Weighted Anderson clusters for a spin-½ Heisenberg strip with four sites and one triangle per cell

Each cell n ∈ ℤ has spins aₙ, bₙ, cₙ and dₙ of length ½ (ħ = 1), and

H = Σₙ [0.25 (aₙ·bₙ + cₙ·dₙ) + aₙ·cₙ + bₙ·cₙ + dₙ·dₙ₊₁].

Bound the ground-state energy per cell, e, by sharing each coupling among its copies in a finite cluster, equally and then optimally.

Gaps come from the printed, rounded bounds.

If the translates of K add up to H, then e is at least K's lowest level. All bounds are verified and rounded outwards. On the consecutive sites b₁, c₁, d₁, a₂, b₂, c₂, d₂ (written b₁…d₂), equal shares give

K = (1/4) a₂·b₂ + a₂·c₂ + (1/2) (b₁·c₁ + b₂·c₂) + (1/8) (c₁·d₁ + c₂·d₂) + d₁·d₂.

The sectors of K begin at −1.897 for total spin ½ (14 multiplets), −1.399 for 3/2 (14), −0.376 for 5/2 (6) and 0.875 for 7/2 (1). So e ≥ −1.897.

The lowest multiplet has ⟨b₁·c₁⟩ = −0.75 and ⟨b₂·c₂⟩ = −0.16; ⟨c₁·d₁⟩ = −0.033 and ⟨c₂·d₂⟩ = −0.024. To first order, moving part of a positive coupling to a copy with a higher mean raises the level. Optimizing and rounding gives

K = 0.25 a₂·b₂ + a₂·c₂ + b₂·c₂ + 0.25 c₂·d₂ + d₁·d₂.

The sectors of K begin at −1.6933 for total spin ½, −1.6933 for 3/2, −0.725 for 5/2 and 0.875 for 7/2. The lowest is a root of 512λ³ + 832λ² − 296λ − 401. So e ≥ −1.694. These shares leave b₁ and c₁ out altogether.

Matrix-product states of bond dimension χ give e ≤ −1.215 (χ = 2), −1.383 (χ = 4), −1.392 (χ = 8) and −1.393 (χ = 16 to 48). For 14 of the 30 clusters tried, picked by their results, the table has the lower bound with equal shares, that level's total spin, and the bound with optimized shares. A gap is the distance to −1.393 as a fraction of |e| ≈ 1.393.

cluster | spins | states | equal shares | total spin | gap | optimized | gap | time
d₁…d₂ | 5 | 32 | −1.694 | ½ | 22% | −1.694 | 22% | 0.02 s
c₁…d₂ | 6 | 64 | −1.693 | 1 | 22% | −1.692 | 21% | 0.02 s
c₁…a₃ | 7 | 128 | −1.693 | degenerate | 22% | −1.692 | 21% | 0.02 s
a₁…d₂ | 8 | 256 | −1.692 | 0 | 21% | −1.692 | 21% | 0.02 s
a₁…a₃ | 9 | 512 | −1.692 | ½ | 21% | −1.692 | 21% | 0.02 s
b₁…b₃ | 9 | 512 | −2.009 | ½ | 44% | −1.692 | 21% | 0.1 s
c₁…c₃ | 9 | 512 | −1.694 | degenerate | 22% | −1.692 | 21% | 0.08 s
d₁…d₃ | 9 | 512 | −1.459 | ½ | 4.7% | −1.458 | 4.7% | 0.09 s
c₁…d₃ | 10 | 1024 | −1.487 | 0 | 6.7% | −1.458 | 4.7% | 0.2 s
d₁…a₄ | 10 | 1024 | −1.459 | degenerate | 4.7% | −1.458 | 4.7% | 0.2 s
c₁…a₄ | 11 | 2048 | −1.487 | ½ | 6.7% | −1.458 | 4.7% | 0.3 s
a₁…d₃ | 12 | 4096 | −1.458 | 1 | 4.7% | −1.457 | 4.6% | 0.4 s
d₁…d₄ | 13 | 8192 | −1.484 | ½ | 6.5% | −1.446 | 3.8% | 0.6 s
c₁…d₄ | 14 | 16384 | −1.485 | 1 | 6.6% | −1.446 | 3.8% | 3 s

So −1.446 ≤ e ≤ −1.393. The lower bound comes from the row c₁…d₄, whose shares are listed below. The cluster b₁…b₃, which cuts a₁·b₁, a₁·c₁, d₀·d₁ on the left and a₃·c₃, b₃·c₃, d₂·d₃ on the right, leaves an optimized gap of 0.299, which is 4.6 times the 0.065 of d₁…d₃, which cuts c₁·d₁, d₀·d₁ on the left and d₃·d₄ on the right. On c₁…d₃ optimizing gains 0.029. With the rest kept equal, reweighting aₙ·bₙ and cₙ·dₙ alone recovers 97% of the unrounded gain; aₙ·cₙ, bₙ·cₙ and dₙ·dₙ₊₁ alone, 6% (separate gains need not add up).

On c₁…d₄, the rounded shares below, listed from left to right, prove e ≥ −1.446. At the optimum, some state of the lowest level gives all copies of a term one mean. The means are uncertified.

term | copies' means at equal shares | new shares | common mean at the optimum | trial state
aₙ·bₙ | 0.25, 0.25, 0.25 | 0.08, 0.09, 0.08 | 0.250 | 0.250
aₙ·cₙ | −0.50, −0.50, −0.50 | 0.45, 0.39, 0.16 | −0.498 | −0.498
bₙ·cₙ | −0.50, −0.50, −0.50 | 0.45, 0.39, 0.16 | −0.498 | −0.498
cₙ·dₙ | −0.13, −0.05, −0.05, −0.05 | 0.01, 0.1, 0.1, 0.04 | −0.065 | −0.084
dₙ·dₙ₊₁ | −0.66, −0.26, −0.67 | 0.24, 0.5, 0.26 | −0.495 | −0.439

Periodic rings have the uncertified energies per cell −1.2155 for 3 cells (above [−1.446, −1.393]) and −1.4440 for 4 (inside).

With coupling J on aₙ·cₙ, bₙ·cₙ and dₙ·dₙ₊₁, the cluster b₁…d₂ has these rounded best shares. The upper bounds use χ ≤ 16.

J | equal-share bound | shares of bₙ·cₙ | cₙ·dₙ | e ≥ | e ≤
0.25 | −0.522 | 0, 0.25 | 0.125, 0.125 | −0.4375 | −0.402
0.5 | −0.946 | 0, 0.5 | 0, 0.25 | −0.825 | −0.679
1.5 | −2.860 | 0, 1.5 | 0, 0.25 | −2.567 | −2.112
2 | −3.825 | 0, 2 | 0, 0.25 | −3.441 | −2.832